Is there a complete gap above band 1 of a hexagonal lattice with plane group p3m1?

An atom in the infinite continuum has H = −∇² + V with

V = −[cos x + cos y + cos(x − y)] + 0.5 [sin(3x − 2y) − sin(3x − y) + sin(2x − 3y) − sin(2x + y) − sin(x − 3y) + sin(x + 2y)].

The coordinates are the phases bᵢ·r of the cell's reciprocal basis, so ∇² = ∂x² + ∂x∂y + ∂y², with energies in units of ħ²b₁²/2m. Reciprocal vectors G = (h, j) have integer entries, and |G|² = h² + hj + j². Bound Δ = min E₂(k) − max E₁(k), over the whole Brillouin zone of the primitive cell.

Bounds are rounded outwards (lower ones down, upper ones up), and squared distances are rounded up. Percentages and bounds on Δ come from the printed numbers, unless marked “before rounding” or “by slope”.

Term by term V ≥ −(1×3 + 0.5×6) = −6, and subdividing the cell proves V ≥ v = −3.12.

Symmetry and time reversal leave 1/12 of the zone, a triangle with corners Γ = (0, 0), M = (1/2, 0) and K = (1/3, 1/3), where |k|² ≤ 1/3. Plane waves up to a cutoff give upper bounds. On the rest H(k) ≥ d(G) = (|G| − |k|max)² − 3.12. If every d exceeds 0, subtracting Σ V|G⟩⟨G|V/(d) over them (Schur) gives a lower matrix, whose levels below 0 are lower bounds at every k. Where a coarse search puts the edges, the two matrices give:

G² up to | waves | least d | E₁ at K | E₂ at M
3 | 13 | (√4 − 0.577)² − 3.12 ≈ −1.1 | ≤ −1.28, no lower bound | ≤ 0.18, no lower bound
4 | 19 | (√7 − 0.577)² − 3.12 ≈ 1.2 | [−1.70, −1.39] | [−0.59, −0.02]
13 | 55 | (√16 − 0.577)² − 3.12 ≈ 8.6 | [−1.4545, −1.4505] | [−0.1490, −0.1440]
27 | 97 | (√28 − 0.577)² − 3.12 ≈ 19.1 | [−1.45304, −1.45299] | [−0.14753, −0.14743]

With 97 waves, the symmetry points and corners show that Δ ≤ −0.14 + 1.46 = 1.32:

k | levels for V = 0 | E₁ | E₂
Γ | 0, 1 (×6) | [−1.46, −1.45] | [−0.09, −0.08]
M | 1/4 (×2) | [−1.46, −1.45] | [−0.15, −0.14]
K | 1/3 (×3) | [−1.46, −1.45] | [−0.14, −0.13]

In between, use that H(k) − |k|² is affine in k. Cut the domain into six cells and freeze the lowest state of each centre. Its energy is at least E₁ and convex in k, so the corners prove E₁ ≤ −1.42:

corners | top Ritz value there
Γ, (1/4, 0), (1/6, 1/6) | −1.42, −1.44, −1.43
(1/6, 1/6), (1/3, 1/12), K | −1.43, −1.44, −1.42
(1/4, 0), (1/3, 1/12), (1/6, 1/6) | −1.44, −1.44, −1.44
(1/4, 0), M, (1/3, 1/12) | −1.43, −1.43, −1.45
(1/3, 1/12), (5/12, 1/6), K | −1.43, −1.45, −1.43
(1/3, 1/12), M, (5/12, 1/6) | −1.44, −1.44, −1.44

For E₂, cut the domain afresh, and in each cell add to the lower matrix a large multiple of the projector on the centre's lowest state. That has rank one, so the least eigenvalue μ is still at most E₂. For any point c, μ − |k − c|² is concave in k, so its least value at the corners bounds the whole cell. With rounded entries this gives E₂ ≥ −0.18:

corners | μ there | c | squared distance to c | least difference
Γ, (1/4, 0), (1/6, 1/6) | −0.12, −0.13, −0.14 | (0.1, 0.1) | 0.03, 0.02, 0.02 | −0.16
(1/6, 1/6), (1/3, 1/12), K | −0.14, −0.14, −0.16 | (0.27, 0.27) | 0.04, 0.03, 0.02 | −0.18
(1/4, 0), (1/3, 1/12), (1/6, 1/6) | −0.12, −0.15, −0.13 | (0.33, 0.09) | 0.03, 0.01, 0.03 | −0.16
(1/4, 0), M, (1/3, 1/12) | −0.14, −0.17, −0.14 | (0.44, 0) | 0.04, 0.01, 0.01 | −0.18
(1/3, 1/12), (5/12, 1/6), K | −0.15, −0.15, −0.15 | (0.33, 0.21) | 0.02, 0.01, 0.02 | −0.17
(1/3, 1/12), M, (5/12, 1/6) | −0.15, −0.15, −0.15 | (0.42, 0.08) | 0.01, 0.01, 0.01 | −0.16

Conversely, E₁ ≥ −1.45304 at K and E₂ ≤ −0.14743 at M, so Δ ≤ 1.30561. The slack is the distance to that, as a share of its size. Now bisect the worst cell repeatedly, each half keeping its parent's bound if that is better. Here the corner values and distances aren't rounded. For comparison, the last column uses only that √(E + 3.12) has slope at most 1 in k, with at least as many cells.

cells | max E₁ ≤ | min E₂ ≥ | Δ ≥ | slack | time | Δ ≥, by slope
1 + 1 | −1.33 | −0.28 | 1.05 | 20% | 17 ms | −0.78
6 + 6 | −1.424 | −0.171 | 1.253 | 4.0% | 0.1 s | 0.30
24 + 24 | −1.4478 | −0.1480 | 1.2998 | 0.45% | 0.7 s | 0.82
100 + 100 | −1.45231 | −0.14753 | 1.30478 | 0.064% | 2.7 s | 1.07
400 + 100 | −1.45299 | −0.14753 | 1.30546 | 0.011% | 4.6 s | 1.19

So 1.30546 ≤ Δ ≤ 1.30561, and the gap is complete. Before rounding, the cutoff's uncertainty in the two levels behind the upper bound makes up nearly all of this interval. Discarding the cells whose bounds rule them out puts the minimum within 0.037 of M, up to symmetry.

The same proof at other depths gives:

V scaled by | max E₁ | min E₂ | Δ
0.25 | [0.01, 0.02] | [0.33, 0.34] | [0.31, 0.33]
0.5 | [−0.42, −0.41] | [0.31, 0.32] | [0.72, 0.74]
0.75 | [−0.92, −0.91] | [0.14, 0.15] | [1.05, 1.07]
1 | [−1.45304, −1.45299] | [−0.14753, −0.14743] | [1.30546, 1.30561]